Temple's bound for LiH₇⁹⁺ as an octagon

Nuclei 1–8, of charges 3, 1, 1, 1, 1, 1, 1, 1, are fixed in order around a regular octagon of side 1 about the origin of the xy plane, with 1 on the x axis. An electron in ℝ³, at distances r₁, …, r₈ from them, has H = −½Δ − 3/r₁ − 1/r₂ − … − 1/r₈ in atomic units. We enclose its ground energy E from a trial function's mean ⟨H⟩ and variance σ².

Bounds are rounded outwards (lower ones down, upper ones up), and gaps come from the printed numbers. Each basis's ⟨H⟩ and Eckart's numerator are rounded up, and ρ and Eckart's denominator down.

The point group C₂v makes the sites within {2,8}, {3,7} and {4,6} equivalent. The distances, which the sums use unrounded, are
site | to 1 | to 2 | to 3 | to 4 | to 5 | to 6 | to 7 | to 8 | others' charge/distance, summed | ⟨H⟩ in its 1s orbital
1 | 0 | 1 | 1.85 | 2.41 | 2.61 | 2.41 | 1.85 | 1 | 4.29 | −8.77
2 | 1 | 0 | 1 | 1.85 | 2.41 | 2.61 | 2.41 | 1.85 | 6.29 | −5.60
3 | 1.85 | 1 | 0 | 1 | 1.85 | 2.41 | 2.61 | 2.41 | 5.38 | −5.15
4 | 2.41 | 1.85 | 1 | 0 | 1 | 1.85 | 2.41 | 2.61 | 5.12 | −4.95
5 | 2.61 | 2.41 | 1.85 | 1 | 0 | 1 | 1.85 | 2.41 | 5.06 | −4.90

The ground state has no node, so the group leaves it unchanged, and all trial functions below are invariant too. If ρ is at most the next level of that symmetry, then ⟨(H−E)(H−ρ)⟩ ≥ 0, so E ≥ ⟨H⟩ − σ²/(ρ − ⟨H⟩) once ⟨H⟩ < ρ. Birman–Schwinger with N Sturmian shells on each of the 8 sites and a bounded tail certifies these floors under the first three such levels:
N | lowest | second | third | time
2 | −14.3 | −8.69 | −8.47 | 30 ms
4 | −10.4 | −6.51 | −5.66 | 30 ms
6 | −9.33 | −6.28 | −5.26 | 0.1 s
8 | −9.07 | −6.22 | −5.16 | 0.3 s
12 | −8.926 | −6.191 | −5.111 | 4.3 s
So take ρ = −6.2.

As a first trial function u, add up
3e^(−r₁²) + 10e^(−8r₁²);
e^(−8rᵢ²) for i = 2,8.
With T = −½Δ and V = T − H, normalized u has ⟨T⟩ = 4.14, ⟨V⟩ = 12.63, ‖Tu‖² = 58.5, 2⟨Tu,Vu⟩ = 178.9 and ⟨V²⟩ = 220.2. So ⟨H⟩ is in [−8.49, −8.48] and σ² = ‖Hu‖² − ⟨H⟩² ≈ 58.5 − 178.9 + 220.2 − 72.1, from unrounded integrals, is at most 27.8, which gives E ≥ −8.49 − 27.8/2.28 ≥ −20.7.

Now give each site Gaussians with exponents 0.2×2.5ʲ, j = 0–31 for s, 1–10 for p, 1–6 for d and 2–4 for f, and keep their combinations of that symmetry; the interval integrals take 27 s. Temple uses the Ritz vector, and Lehmann's bound is Temple's maximized over the basis, which grows in j or in angular momentum, whichever gives the smaller σ². The split is the percentage of σ² within 0.04 of a site, from 0.04 to 0.4, and beyond 0.4 (uncertified).
basis | size | ⟨H⟩ | σ² ≤ | split | Temple | Lehmann | its gap/(−E)
s, j≤3 | 20 | −8.394 | 20.1 | 38/53/9 | −17.56 | −13.26 | 55%
s, j≤6 | 35 | −8.804 | 15.3 | 86/13/1 | −14.68 | −11.80 | 34%
s, j≤10 | 55 | −8.817 | 3.28 | 92/2/6 | −10.08 | −9.84 | 12%
s, j≤15 | 80 | −8.817 | 0.569 | 55/11/34 | −9.04 | −9.03 | 2.4%
s, j≤20 | 105 | −8.8173 | 0.290 | 12/22/66 | −8.929 | −8.916 | 1.1%
sp, j≤20 | 185 | −8.8561 | 0.0511 | 62/8/30 | −8.876 | −8.875 | 0.21%
sp, j≤25 | 210 | −8.85614 | 0.0227 | 15/17/68 | −8.8647 | −8.8632 | 0.080%
spd, j≤25 | 288 | −8.85753 | 0.00477 | 67/7/26 | −8.8594 | −8.8593 | 0.020%
spd, j≤31 | 318 | −8.857531 | 0.00180 | 12/20/68 | −8.85821 | −8.85811 | 0.0065%
spdf, j≤31 | 366 | −8.857589 | 0.000515 | 43/16/41 | −8.85779 | −8.85777 | 0.0020%
In the last row Temple's bound is 0.000515/2.66 ≈ 0.00019 under ⟨H⟩, and beats the Sturmian floor −8.926.

Raising the top exponent from 1907 to 186265 divides σ² by 5.8 and lifts Temple's bound by 1.0, while the unrounded ⟨H⟩ moves by 6×10⁻⁵. A missing cusp costs variance in proportion to (charge × ψ)² at the site. The best ψ has |ψ| = 2.9 at {1}, |ψ| = 0.28 at {2,8}, |ψ| = 0.038 at {3,7}, |ψ| = 0.0096 at {4,6} and |ψ| = 0.0058 at {5}, which, counting every site, predicts shares of 100%, <1%, <1%, <1% and <1%; within 0.04 of the sites, the row s, j≤10 has 100%, <1%, <1%, <1% and <1%. In the row s, j≤6, Lehmann's vector cuts Temple's error, measured from −8.857589, 2.0-fold although only 63% of it is the wanted state; 24% is the last row's second Ritz state, at −6.18.

Leaving out some of the 366 functions moves the two unrounded bounds as follows:
left out | ⟨H⟩ rises by | Lehmann falls by
j>10 | 5.8×10⁻⁵ | 0.28
exponents up to 0.5 | 0.00014 | 0.00033
p | 0.0045 | 0.0098
d | 0.00060 | 0.0027
f | 5.9×10⁻⁵ | 0.00035
those on {1} | 0.67 | 0.43
those on {2,8} | 0.0037 | 0.020
those on {3,7} | 6.4×10⁻⁵ | 0.00020
those on {4,6} | 4.0×10⁻⁶ | 1.2×10⁻⁵
those on {5} | 7.3×10⁻⁷ | 3.6×10⁻⁶

With ρ = −8.69 from N = 2, Temple's last gap would be 0.0031 in place of 0.00019. Lehmann's method with two levels under ρ = −5.12 gives E ≥ −8.85772. Its floor for the second level of this symmetry, with the second Ritz value, puts that level in [−6.1792, −6.1776], which is [2.6783, 2.6802] above E. By Eckart's inequality, at most (⟨H⟩ − E)/(ρ − E) ≤ 0.00014/2.65 ≤ 5.3×10⁻⁵ of the last Ritz vector's squared norm lies outside the true state. Altogether −8.85772 ≤ E ≤ −8.857589.